First stop band of a dielectric stack of five layers

An infinite stack of period 1 has thicknesses d = 0.2, 0.05, 0.05, 0.4 and 0.3 and permittivities ε = 1, 16, 6, 1 and 2. Let ν be the period over the vacuum wavelength, and λ = (2πν)². At normal incidence −(p u′)′ = λ w u, with p = 1 and w = ε. Bound the edges ν₁ and ν₂ of the first gap.

Bounds are rounded outwards (lower ones down, upper ones up). Percentages come from the printed numbers, and those after “at least” are rounded down.

The edges are the two lowest antiperiodic eigenvalues λⱼ = 1/xⱼ, and by Hadamard's theorem the period's transfer matrix has (2 + tr T)/4 = Π(1 − λxⱼ). A layer with r = d/p, m = wd and φ² = λrm multiplies (u, pu′) by [[cos φ, r sin φ/φ], [−λm sin φ/φ, cos φ]]. The running product T is a power series with exact rational coefficients, shown here cut short and rounded:

through layer | r | m | T₁₁ | T₁₂ | T₂₁ | T₂₂
1 | 0.2 | 0.2 | 1 − 0.02λ + 6.6667×10⁻⁵λ² | 0.2 − 0.0013333λ | −0.2λ + 0.0013333λ² | 1 − 0.02λ + 6.6667×10⁻⁵λ²
2 | 0.05 | 0.8 | 1 − 0.05λ + 0.00066667λ² | 0.25 − 0.0066667λ | −λ + 0.026667λ² | 1 − 0.2λ + 0.0026667λ²
3 | 0.05 | 0.3 | 1 − 0.1075λ + 0.0025094λ² | 0.3 − 0.018667λ | −1.3λ + 0.049917λ² | 1 − 0.2825λ + 0.0063635λ²
4 | 0.4 | 0.4 | 1 − 0.7075λ + 0.046009λ² | 0.7 − 0.16633λ | −1.7λ + 0.20758λ² | 1 − 0.4825λ + 0.040697λ²
5 | 0.3 | 0.6 | 1 − 1.3075λ + 0.18861λ² | 1 − 0.38308λ | −2.3λ + 0.80308λ² | 1 − 0.9925λ + 0.19787λ²

The full, unrounded product has
(2 + tr T)/4 ≈ 1 − 0.575 λ + 0.0966203 λ² − 0.00602777 λ³ + 0.000197007 λ⁴ − 3.97733×10⁻⁶ λ⁵ + …

The xⱼ are the Green's operator's eigenvalues, all positive, and Newton's identities give its traces sₙ = Σ xⱼⁿ:
s₁ = Σr Σm/4 = 1×2.3/4 = 0.575
s₂ ≈ 0.575 s₁ − 0.0966203 × 2 ≈ 0.137384
s₃ ≈ 0.575 s₂ − 0.0966203 s₁ + 0.00602777 × 3 ≈ 0.0415224
s₄ ≈ 0.575 s₃ − 0.0966203 s₂ + 0.00602777 s₁ − 0.000197007 × 4 ≈ 0.0132792
s₅ ≈ 0.575 s₄ − 0.0966203 s₃ + 0.00602777 s₂ − 0.000197007 s₁ + 3.97733×10⁻⁶ × 5 ≈ 0.00435836

Since x₁ ≤ s₁, ν₁ ≥ 0.209 (Lyapunov, Krein). The ratio sₙ/sₙ₋₁ bounds x₁ from below, being a weighted mean of the xⱼ. Likewise the roots of (s₃ − xs₂)(s₅ − xs₄) = (s₄ − xs₃)² are Ritz values, and bound x₁ and x₂ from below. From these s₂ to s₅, x² − 0.47271x + 0.046213 ≈ 0, so x₁ ≥ 0.33459 and x₂ ≥ 0.138. Each leaves less of s₅ for the other: x₁⁵ + x₂⁵ ≤ s₅, with x₂ ≤ x₁, gives x₁ ≤ 0.33641 and x₂ ≤ 0.176. The exact traces confirm all four. Without rounding, in terms of ν = 1/(2π√x), and ending at other traces, against a true gap of about 0.13153 (uncertified, from the roots of 2 + tr T):

last trace | ν₁ | ν₂ | share of the gap proved
1 | ≥ 0.209 | ≥ 0.296 | none
2 | [0.261, 0.326] | ≥ 0.310 | none
3 | [0.270, 0.290] | ≥ 0.324 | 25.8%
4 | [0.2732, 0.2795] | [0.341, 0.641] | 46.8%
5 | [0.27440, 0.27515] | [0.380, 0.429] | 79.7%
6 | [0.274612, 0.274663] | [0.4011, 0.4090] | 96.1%
7 | [0.2746278, 0.2746311] | [0.4053, 0.4066] | 99.3%
8 | [0.2746288, 0.2746291] | [0.40604, 0.40622] | 99.9%
9 | [0.2746288, 0.2746290] | [0.406143, 0.406170] | 99.99%

Nine traces take 11 ms and forbid 0.2746290 < ν < 0.406143, a band 39% as wide as its central frequency. By their upper bounds, the two edges supply at least 58% and 26% of s₁, and 91% and 8.7% of s₃. The travel time is Σ√(rm) ≈ 0.200 + 0.200 + 0.122 + 0.400 + 0.424, so Bragg's condition gives ν ≈ 0.371, inside the gap.